13 repelling beads joined by 14 springs

Classical beads a to m move in a plane. Each of the springs ab, bc, cd, cg, de, dg, ef, gh, gk, hi, hk, ij, kl, lm has the energy r²/2, and each of the 78 pairs of beads adds 1/r, r being their distance. Springs can cross. Enclose the lowest energy E₀.

Bounds are rounded outwards (lower ones down, upper ones up), the best c down, and energies in other dimensions up. Unless stated otherwise, gaps come from the printed bounds.

For any w > 0, 1/r ≥ m(w) − wr²/2 with m = (3/2)w^(1/3), and equality at w = 1/r³. Giving each pair a weight w leaves Σ m(w) plus a quadratic form in the positions, with the matrix Ω = L − L(w), where L is the springs' graph Laplacian and L(w) that of the weights. So Ω ⪰ 0 proves E₀ ≥ Σ m(w).

Equal weights. The degrees are 1, 2, 3, 3, 2, 1, 4, 3, 2, 1, 3, 2, 1, and det(λ − L) = λ(λ³ − 5λ² + 6λ − 1)(λ³ − 7λ² + 12λ − 3)²(λ³ − 9λ² + 22λ − 13). Its lowest nonzero root, 0.1981, must cover the eigenvalue 13w of L(w), so w = 0.01523 (rounded down) and E₀ ≥ 29.00.

Paths. There are 14, 16, 18, 16, 10, 4 pairs at graph distances D = 1, 2, 3, 4, 5, 6. Try w = c/D³. By Cauchy–Schwarz a pair's r² is at most D times the sum of r² along a shortest path, so it loads each spring there by c/D², shared equally among such paths. The loads, divided by c, are
bc de hi kl: 1 + 3/4 + 5/9 + 6/16 + 5/25 + 2/36 = 2.9361
cg dg gh gk: 1 + 3/4 + 5/9 + 6/16 + 4/25 + 2/36 = 2.8961
cd hk: 1 + 2/4 + 3/9 + 2/16 + 1/25 = 1.9983
ab ef ij lm: 1 + 1/4 + 2/9 + 3/16 + 3/25 + 2/36 = 1.8353
Loads up to 1 keep Ω ⪰ 0, so c ≈ 0.3406. The unrounded c gives m ≈ 1.0475, 0.5238, 0.3492, 0.2619, 0.2095, 0.1746 and E₀ ≥ 36.31. Testing Ω directly allows c = 0.3841, for 37.79.

Free weights. E is convex in the Gram matrix of the beads, so its minimum in 12 dimensions is easy to find, and its unrounded distances give the best w, here rounded down.
pairs | D | r | w | m | r in 2D
ab ef ij lm | 1 | 1.191 | 0.591 | 1.2588 | 1.19
bc de hi kl | 1 | 1.497 | 0.298 | 1.0019 | 1.50
cd hk | 1 | 1.228 | 0.539 | 1.2207 | 1.21
cg dg gh gk | 1 | 1.466 | 0.317 | 1.0228 | 1.48
ac df hj km | 2 | 2.688 | 0.0514 | 0.5577 | 2.69
bd ce hl ik | 2 | 2.561 | 0.0595 | 0.5856 | 2.53
bg eg gi gl | 2 | 2.893 | 0.0413 | 0.5185 | 2.91
ch ck dh dk | 2 | 2.801 | 0.0455 | 0.5355 | 2.70–2.95
ad cf hm jk | 3 | 3.708 | 0.0196 | 0.4044 | 3.67
ag fg gj gm | 3 | 4.066 | 0.0148 | 0.3683 | 4.09
be il | 3 | 3.514 | 0.023 | 0.4266 | 3.42
bh bk ci cl di dl eh ek | 3 | 4.079 | 0.0147 | 0.3674 | 3.87–4.37
ae bf im jl | 4 | 4.482 | 0.0111 | 0.3346 | 4.36
ah ak cj cm dj dm fh fk | 4 | 5.185 | 0.00717 | 0.2892 | 4.94–5.53
bi bl ei el | 4 | 5.224 | 0.00701 | 0.2871 | 4.72–5.83
af jm | 5 | 5.313 | 0.00666 | 0.2822 | 5.15
ai al bj bm ej em fi fl | 5 | 6.249 | 0.00409 | 0.2399 | 5.60–7.00
aj am fj fm | 6 | 7.213 | 0.00266 | 0.2078 | 6.35–8.18
Ω has the diagonal 0.278, 0.925, 1.581, 1.581, 0.925, 0.278, 2.508, 1.581, 0.925, 0.278, 1.581, 0.925, 0.278, and exact elimination finds only the positive pivots 0.278, 0.322, 0.353, 1.31, 0.592, 0.001, 0.407, 1.11, 0.575, 0.001, 0.162, 0.007. So E₀ ≥ 39.363. Weights of 14 digits (0.02 s) give 39.379, and with the best of 150 descents in 2D,
39.379 ≤ E₀ ≤ 39.459.

Relative to the upper bound, the gap is 27% with equal weights, 8.0% with paths, 4.2% with the best c and 0.20% with free weights. The relaxed optimum spans 3 dimensions (numerically), with Σx² = 66.1, 21.0, 21.0 along its principal axes. The trial has Σx² = 69.9, 39.7. Of the gap, from unrounded values, 1.3% is the quadratic form Ω, and the tangents lose 98.7%, led by the rows of ai (30.5%), aj (17.0%) and bi (16.4%). The best energies found in 1D (57.434) and in 3D (39.380) obey the same bound.